Choosing N-representability conditions beyond P, Q and G: 12 electrons in 8 orbitals of thionyl imide with its S–O bond stretched to 2.35 Å

Thionyl imide (HNOS, SMILES N=S=O), with its S–O bond stretched from 1.44 to 2.35 Å. It lies in the xy plane. Bond lengths in Å: N–S 1.52. We keep 12 electrons in 8 localized RHF/cc-pVDZ orbitals, and freeze the other 20. Filled in the mean field: 1 = sp(S), 2 = sp(N), 3 = p(O), 4 = pz(O), 5 = πz(N–S), 6 = σ(S–O). Empty: 7 = σ*(S–O), 8 = πz*(N–S).

H = Σ h_pq E_pq + ½ Σ (pq|rs)(E_pq E_rs − δ_qr E_ps), where E_pq = a_p†a_q + b_p†b_q, and a and b annihilate up and down electrons. Our bounds are for this finite model, defined by these rounded integrals, with h_pq = h_qp, (pq|rs) = (qp|rs) = (rs|pq) and all others zero. Repulsion integrals under 5 were replaced by their mean field. All energies are in millihartree.
h11 = −4105, h22 = −3926, h33 = −4375, h44 = −4371, h55 = −3916, h66 = −4247, h77 = −4401, h88 = −3751, h12 = 77, h13 = 10, h16 = −267, h17 = −124, h23 = −2, h26 = −35, h27 = −47, h36 = 1, h45 = 2, h48 = −43, h58 = 17, h67 = 161
(11|11) = 594, (11|22) = 244, (11|33) = 200, (11|44) = 200, (11|55) = 363, (11|66) = 414, (11|77) = 242, (11|88) = 372, (22|22) = 764, (22|33) = 169, (22|44) = 168, (22|55) = 437, (22|66) = 265, (22|77) = 190, (22|88) = 479, (33|33) = 783, (33|44) = 705, (33|55) = 185, (33|66) = 314, (33|77) = 668, (33|88) = 190, (44|44) = 782, (44|55) = 186, (44|66) = 314, (44|77) = 667, (44|88) = 191, (55|55) = 452, (55|66) = 345, (55|77) = 216, (55|88) = 448, (66|66) = 509, (66|77) = 360, (66|88) = 344, (77|77) = 706, (77|88) = 220, (88|88) = 475
(15|15) = 36, (16|16) = 50, (17|17) = 12, (18|18) = 48, (25|25) = 29, (27|27) = 6, (28|28) = 45, (34|34) = 39, (36|36) = 6, (37|37) = 36, (46|46) = 6, (47|47) = 36, (56|56) = 16, (58|58) = 142, (67|67) = 77, (68|68) = 17
(11|16) = −19, (11|17) = −14, (11|36) = −5, (11|48) = −8, (11|58) = −99, (11|67) = 82, (22|12) = −6, (22|26) = 9, (22|27) = −44, (22|36) = 5, (22|45) = −11, (22|48) = −16, (22|58) = 174, (22|67) = 33, (33|16) = 25, (33|17) = 25, (33|26) = −14, (33|27) = 32, (33|48) = 36, (33|58) = −23, (33|67) = −139, (44|16) = 25, (44|17) = 25, (44|26) = −14, (44|27) = 32, (44|48) = 41, (44|58) = −24, (44|67) = −138, (55|12) = −10, (55|26) = 9, (55|27) = −16, (55|45) = −5, (55|48) = −14, (55|58) = 44, (55|67) = 58, (66|12) = −6, (66|16) = 54, (66|17) = 21, (66|26) = −6, (66|45) = 5, (66|58) = −70, (66|67) = 53, (77|16) = 28, (77|17) = 27, (77|26) = −15, (77|27) = 33, (77|48) = 31, (77|58) = −31, (77|67) = −133, (88|12) = −6, (88|16) = 7, (88|26) = 6, (88|27) = −20, (88|45) = −5, (88|48) = −15, (88|58) = 65, (88|67) = 55
(15|18) = −41, (15|56) = 9, (15|68) = −11, (16|17) = 23, (16|26) = −5, (16|58) = −11, (16|67) = 5, (18|28) = −6, (18|56) = −11, (18|68) = 13, (18|78) = 5, (25|28) = 35, (26|67) = 5, (27|58) = −14, (27|67) = −12, (36|37) = −12, (45|58) = −8, (46|47) = −12, (48|58) = −5, (48|67) = −13, (56|57) = 6, (56|68) = −16, (56|78) = −6, (57|68) = −6, (58|67) = −17, (68|78) = 7

How cheaply can we bound the energy E of the lowest singlet to within 1? The variational 2-RDM (two-electron reduced density matrix) lower bound, or bootstrap, is a semidefinite program. Its unknowns are the one- and two-body moments (expectation values), and it minimizes ⟨H⟩ under conditions that the true state meets. The moments that it finds, the minimizer, need not be those of any state. They can be taken real, and averaged over spin rotations and the changes of orbitals' signs that leave H unchanged. We start with the sum rules ⟨N⟩ = 12, ⟨E_pq N⟩ = 12⟨E_pq⟩ and ⟨S²⟩ = 0, and with ⟨O†O⟩ ≥ 0 for every O that removes two electrons (the P condition), adds two (Q) or moves one (G). At each step we try further conditions, going on to larger ones, up to a limit, if none gains much. We shortlist them by their results, and from that list keep the cheapest that meets the target, or else the cheapest that gains at least two thirds as much as the best.

For orbital 1, say, α1 = a1†a1, β1 = b1†b1, α1′ = 1 − α1, n1 = E11, m1 = 2 − n1, S1 is its spin, and z1, s1 and d1 project on zero, single and double occupation. A configuration lists the number of electrons in each orbital. The upper bound comes from a trial state, here the lowest singlet eigenvector, at −28409.90. Its main configurations, with their weights rounded down, are 22222200 30.8%, 22212111 26.9%, 22212201 18.5%, 21212211 7.1%, 12212211 5.0%, 22211112 2.7%. Numbers are computed in floating point unless they are called proved. Proved bounds are rounded outwards. Unproved energies and gains can be off by 1 in their last digit, as we round them so that they add up. Working uses the printed numbers, an expectation value given without working uses the unrounded moments, and a 0 may be a small number rounded.

Step 1. P, Q and G give −28429.45, which leaves a gap of 19.55. We show a few of the moments, rounded, in units of 10⁻³. We mostly pick ones that differ a lot from the trial state's, or that a test below depends on.
moment | meaning | trial state | minimizer
d7 | σ*(S–O) doubly occupied | 26 | 81
d8 | πz*(N–S) doubly occupied | 70 | 46
n7 | electrons in σ*(S–O) | 498 | 598
m4m6 | holes in pz(O) times holes in σ(S–O) | 304 | 342
m5n8 | holes in πz(N–S) times electrons in πz*(N–S) | 171 | 196
E64² | a pair from pz(O) to σ(S–O) | 11 | 28
E85² | a pair from πz(N–S) to πz*(N–S) | −152 | −194
Against the trial state, the minimizer changes the terms of H that move no electrons by −6.7. Among the others, it saves most on moving a pair from πz(N–S) to πz*(N–S) (−6.0), then a pair from σ(S–O) to σ*(S–O) (−6.0), then an electron from pz(O) to πz*(N–S) (−4.3).
With K = n7 + n8 electrons excited, ⟨K(K − 1)⟩/⟨K⟩ would be 1 for double excitations alone. It is 0.94 in the trial state and 1.11 in the minimizer, whose excitations come in larger bunches.

Erdahl's T1 condition is ⟨O†O + OO†⟩ ≥ 0 for any sum O of products of three annihilators. The three-body terms cancel. The negative eigenvalues of the whole T1 matrix, over spin orbitals, add up to −288 in those units, with most weight on products of the orbitals 447 (15%), 588 (14%), 448 (8%) and 288 (7%).

To find the numbered tests, we scan thousands of simple inequalities at the minimizer, and pick a few that it breaks, favouring short ones with a large estimated gain.

(1) An orbital that is empty or doubly occupied acts as a spin ½ (Anderson's pseudospin), which adding a pair flips. W = ¼[(n4 − 1)(n6 − 1) + (E46² + E64²)] is a product of the pseudospins of pz(O) and σ(S–O). It is ¼ or −¾ if neither is singly occupied, and otherwise 0. So W ≤ ¼(1 − s4).
⟨¼(1 − s4) − W⟩ = ⟨¼ m6 + ½ z4 − ¼ m4m6 − ½ E64²⟩ = ¼(347) + ½(12) − ¼(342) − ½(28) = −6.75, which is impossible. The trial state gives 4.7.

(2) X = n8 − m5, the electrons in πz(N–S) and πz*(N–S) less 2, takes integer values, so X² ≥ X.
⟨X⟩ = ⟨n8 − m5⟩ = 680 − 99 = 581
⟨X²⟩ = ⟨m5 + n8 + 2 z5 + 2 d8 − 2 m5n8⟩ = 99 + 680 + 2(27) + 2(46) − 2(196) = 533
⟨½X(X − 1)⟩ = ½(533) − ½(581) = −24, which is impossible. The trial state gives 2.4.

Braces limit O to some orbitals. Three sets in braces give the orbitals for each of O's three factors. Doublet or quartet limits O to that spin. We can ask that a few orbitals have a positive reduced density matrix, with only the electron numbers and spins that the other orbitals can complete. Its higher moments are new unknowns, shared with any other condition on those orbitals.
A condition's cost is its number of Lagrange multipliers: one for an equation or inequality, and r(r + 1)/2 for each spin block with r rows, which makes 6304 for P, Q and G. Its least eigenvalue is that of its matrix at the current minimizer, in the moments' units, with a row for each distinct product of operators. Its gain is the rise in the bound when we add it and solve again. A density matrix has a row for each allowed state. Higher moments are chosen to make the least eigenvalue as large as possible, even where kept conditions share them.
To search for good orbitals for a type of condition, we estimate the gains of many choices, solve with up to three of the most promising, and list the best. Other candidates may just take the orbitals of a numbered test. In all we solve with 12 conditions, and list 8.
condition | cost | least eigenvalue | gain
(2) alone | 1 | – | 1.22
density matrix of {5,8} | 15 | −4.0 | 1.22
(1) for every choice of orbitals | 56 | – | 0.18
quartet T1 on {1,2,3,4,5,6} | 210 | 471 | 0.00
density matrices of all pairs | 420 | −4.0 | 1.43
density matrix of {3,4,6,7} | 507 | −1.5 | 8.21
T1 on {4,6,8}{5,7,8}{4,5,6,7} | 721 | −24 | 2.00
T1 on {4,5,6,7,8} | 875 | −25 | 2.02
We keep the density matrix of {3,4,6,7}, and the gap falls to 11.34.

Step 2. The unit is now 10⁻⁴.
moment | meaning | trial state | minimizer
d8 | πz*(N–S) doubly occupied | 705 | 504
m5n7 | holes in πz(N–S) times electrons in σ*(S–O) | 403 | 902
m5n8 | holes in πz(N–S) times electrons in πz*(N–S) | 1711 | 1832
E84 | an electron from pz(O) to πz*(N–S) | −4293 | −3909
E76² | a pair from σ(S–O) to σ*(S–O) | −1108 | −1481

The negative eigenvalues of T1 add up to −3574, led by 448 (11%), 488 (10%), 588 (9%) and 477 (8%).

(3) X = n8 − m1 − m5, the electrons in sp(S), πz(N–S) and πz*(N–S) less 4, takes integer values, so X² ≥ X.
⟨X⟩ = ⟨n8 − m1 − m5⟩ = 7146 − 588 − 936 = 5622
⟨X²⟩ = ⟨m1 + m5 + n8 + 2 z1 + 2 z5 + 2 d8 + 2 m1m5 − 2 m1n8 − 2 m5n8⟩ = 588 + 936 + 7146 + 2(12) + 2(224) + 2(504) + 2(48) − 2(603) − 2(1832) = 5376
⟨½X(X − 1)⟩ = ½(5376) − ½(5622) = −123, which is impossible. The trial state gives 47. Mixing in 123/170 ≈ 72% of the trial state would repair it, so alone it can close at most that much of the gap.

(4) This tests the amplitude for moving an electron from πz(N–S) to πz*(N–S) with the T1 operators u = a5a8b8, v = a5b5a8 and w = b4a5a8, writing (u,v) for ⟨u†v + vu†⟩.
(u,u) = ⟨α5α8β8 + α5′α8′β8′⟩ = ⟨½ m5 + d8 − ½ m5n8⟩ = ½(936) + 504 − ½(1832) = 56
(v,v) = ⟨α5β5α8 + α5′β5′α8′⟩ = ⟨½ n8 + z5 − ½ m5n8⟩ = ½(7146) + 224 − ½(1832) = 2881
(w,w) = ⟨β4α5α8 + β4′α5′α8′⟩ = ⟨½ n8 + ¼ m4m5 − ¼ m4n8 − ¼ m5n8 − ⅓ S4·S5 − ⅓ S4·S8 + ⅓ S5·S8⟩ = ½(7146) + ¼(932) − ¼(7048) − ¼(1832) − ⅓(−314) − ⅓(−4123) + ⅓(−26) ≈ 3056
(u,v) = ⟨b8†b5α5′ − b8†b5α8⟩ = ⟨−½ E85n8 + ½ E85m5⟩ = −½(−1356) + ½(26) = 691
(u,w) = ⟨−b8†b4α5′ + b8†b4α8⟩ = ⟨½ E84n8 − ⅓ E84m5 + ⅙ E85E54⟩ = ½(720) − ⅓(−46) + ⅙(83) ≈ 389
(v,w) = ⟨b5†b4α5′ − b5†b4α8⟩ = ⟨½ m5E54 − ⅓ E54n8 − ⅙ E84E58⟩ = ½(297) − ⅓(724) − ⅙(−466) ≈ −15.2
For O = 8u − 2v − w, (O,O) = 64(56) + 4(2881) + 3056 − 32(691) − 16(389) + 4(−15.2) ≈ −10233, which is impossible. The trial state gives 5168.

The Brillouin conditions are ⟨[H, E_pq]⟩ = 0, which holds in any eigenstate.
We solve with 11 conditions, and list 7.
condition | cost | least eigenvalue | gain
(3) alone | 1 | – | 0.55
Brillouin conditions | 28 | – | 1.11
density matrix of {4,5,8} | 91 | −20 | 1.80
T1 on {7,8}{4,5,7}{4,5,8} | 181 | −216 | 1.43
density matrix of {4,6,7,8} | 507 | −25 | 3.28
quartet T1 on {1,2,3,4,5,6,7} | 630 | 140 | 0.00
T1 on {4,5,6,7,8} | 875 | −408 | 1.73
We keep the density matrix of {4,6,7,8}, and the gap falls to 8.06.

Step 3.
moment | meaning | trial state | minimizer
d8 | πz*(N–S) doubly occupied | 705 | 468
m3 | holes in p(O) | 181 | 412
m5n8 | holes in πz(N–S) times electrons in πz*(N–S) | 1711 | 1805
S3·S8 | spin correlation of p(O) and πz*(N–S) | 0 | −135
E85² | a pair from πz(N–S) to πz*(N–S) | −1517 | −1780

The negative eigenvalues of T1 add up to −834, led by 588 (37%), 288 (20%), 488 (7%) and 688 (6%).

(5) This tests the amplitude for moving an electron from πz(N–S) to πz*(N–S) with the T1 operators u = a5a8b8 and v = a5b5a8.
(u,u) = ⟨α5α8β8 + α5′α8′β8′⟩ = ⟨½ m5 + d8 − ½ m5n8⟩ = ½(922) + 468 − ½(1805) = 26.5
(v,v) = ⟨α5β5α8 + α5′β5′α8′⟩ = ⟨½ n8 + z5 − ½ m5n8⟩ = ½(6973) + 240 − ½(1805) = 2824
(u,v) = ⟨b8†b5α5′ − b8†b5α8⟩ = ⟨−½ E85n8 + ½ E85m5⟩ = −½(−1314) + ½(25) = 669.5
For O = 4u − v, (O,O) = 16(26.5) + 2824 − 8(669.5) = −2108, which is impossible. The trial state gives 1223.

(6) X = n8 − m2 − m5, the electrons in sp(N), πz(N–S) and πz*(N–S) less 4, takes integer values, so X² ≥ X.
⟨X⟩ = ⟨n8 − m2 − m5⟩ = 6973 − 905 − 922 = 5146
⟨X²⟩ = ⟨m2 + m5 + n8 + 2 z2 + 2 z5 + 2 d8 + 2 m2m5 − 2 m2n8 − 2 m5n8⟩ = 905 + 922 + 6973 + 2(26) + 2(240) + 2(468) + 2(47) − 2(847) − 2(1805) = 5058
⟨½X(X − 1)⟩ = ½(5058) − ½(5146) = −44, which is impossible. The trial state gives 65.

We solve with 14 conditions, and list 10.
condition | cost | least eigenvalue | gain
T1 on {5,8} | 3 | −126 | 0.71
(5) with any coefficients | 3 | −126 | 0.71
Brillouin conditions | 28 | – | 0.41
(6) for every choice of orbitals | 56 | – | 0.50
density matrix of {4,5,8} | 91 | −15 | 1.36
density matrix of {2,5,8} | 91 | −15 | 1.76
T1 on {5,7,8}{5,7,8}{2,4,7,8} | 379 | −150 | 1.07
density matrix of {2,4,5,8} | 507 | −8.4 | 2.59
quartet T1 on {1,2,3,4,5,6,7} | 630 | 205 | 0.00
T1 on {2,4,5,7,8} | 875 | −155 | 1.14
We keep the density matrix of {2,5,8}, and the gap falls to 6.30.

Step 4.
moment | meaning | trial state | minimizer
m3 | holes in p(O) | 181 | 356
S2·S7 | spin correlation of sp(N) and σ*(S–O) | −502 | −615
S3·S8 | spin correlation of p(O) and πz*(N–S) | 0 | −69
E72 | an electron from sp(N) to σ*(S–O) | 1900 | 1917
E84 | an electron from pz(O) to πz*(N–S) | −4293 | −4097
Against the trial state, the minimizer changes the terms of H that move no electrons by +0.8. Among the others, it saves most on moving an electron from pz(O) to πz*(N–S) (−3.7), then an electron from sp(N) to σ*(S–O) (−2.5), then a pair from πz(N–S) to πz*(N–S) (−1.9).

T2 is like T1, but for products of a creator followed by two annihilators. The negative eigenvalues of T1 add up to −724, led by 588 (11%), 488 (10%), 477 (10%) and 288 (9%). Those of T2 add up to −8680, led by 8†47 (3%), 8†78 (3%), 7†48 (3%) and 5†57 (2%).

T2′ extends T2 by letting each of its two squares add its own single annihilators, on any of the same orbitals, to O.
We solve with 23 conditions, and list 12. From a long list like this one we also drop some at random, but never the best of all.
condition | cost | least eigenvalue | gain
density matrix of {2,6,7} | 91 | −0.64 | 0.02
T1 on {5,7}{4,5,8}{4,7,8} | 181 | −24 | 0.02
T1 on {4,5,7,8} | 220 | −28 | 0.02
density matrices of all pairs | 420 | −0.13 | 0.00
density matrix of {4,5,7,8} | 507 | −6.4 | 0.64
density matrix of {2,4,5,8} | 507 | −3.5 | 0.83
quartet T1 on {1,2,3,4,5,6,7} | 630 | 187 | 0.00
T1 on {2,4,5,6,7,8} | 2695 | −74 | 0.05
quartet T2 on {1,2,3,4,5,6,7,8}†{2,5,7,8}{4,5,7,8} | 3240 | −106 | 0.48
T1 on {4,7,8}{2,4,5,7,8}{1,2,5,6,7,8} | 3646 | −61 | 0.06
T1 on {1,2,4,5,6,7,8} | 6958 | −95 | 0.10
T2′ on {1,2,4,5,6,7,8}†{4,7,8}{2,4,5,6,7,8} | 24276 | −188 | 2.16
We keep T2′ on {1,2,4,5,6,7,8}†{4,7,8}{2,4,5,6,7,8}, and the gap falls to 4.14.

Step 5.
moment | meaning | trial state | minimizer
m3 | holes in p(O) | 181 | 359
m3n7 | holes in p(O) times electrons in σ*(S–O) | 362 | 624
S3·S8 | spin correlation of p(O) and πz*(N–S) | 0 | −68
E84 | an electron from pz(O) to πz*(N–S) | −4293 | −4159
E85² | a pair from πz(N–S) to πz*(N–S) | −1517 | −1596

The whole T1 matrix has hardly any negative part. The negative eigenvalues of T2 add up to −1321, led by 3†28 (4%), 3†58 (3%), 3†38 (3%) and 6†68 (3%).

condition | cost | least eigenvalue | gain
density matrix of {2,4,5,8} | 507 | −1.4 | 0.42
quartet T1 | 1596 | 52 | 0.00
all of T1 | 15792 | 5.1 | 0.00
T2′ on {1,2,5,6,7,8} | 30201 | −22 | 0.51
T2′ on {1,2,3,4,5,6,7,8}†{1,6,7}{1,2,4,5,6,7,8} | 46600 | −29 | 1.18
We keep T2′ on {1,2,3,4,5,6,7,8}†{1,6,7}{1,2,4,5,6,7,8}, and the gap falls to 2.96.

In one more step we solve with 3 conditions, but the one that we would keep narrows the gap by under 1%. We stop without it.

These five additions cost 71981, and fall short of the target. Leaving out each addition in turn would lose 5.30, 0.91, 0.69, 0.76 and 1.18. For comparison, P, Q and G would leave 16.48 with all of T1 at a cost of 15792, or 9.04 with all of T2′ at a cost of 164856.

For the conditions that we kept, the Lagrange multipliers write H as a constant plus terms with nonnegative expectation values (a sum-of-squares certificate, too long to print). Rounding them and the trial state, checking in exact arithmetic and rounding the result outwards proves −28412.86 ≤ E ≤ −28409.89.
Evaluating the certificate in the trial state shows where the remaining gap is, rounded so as to add up: 0.35 in Q, 0.18 in G, 0.22 in the density matrix of {3,4,6,7}, 0.17 in the density matrix of {4,6,7,8}, 0.22 in the density matrix of {2,5,8}, 0.51 in T2′ on {1,2,4,5,6,7,8}†{4,7,8}{2,4,5,6,7,8} and 1.31 in T2′ on {1,2,3,4,5,6,7,8}†{1,6,7}{1,2,4,5,6,7,8}. The other condition has under 0.01.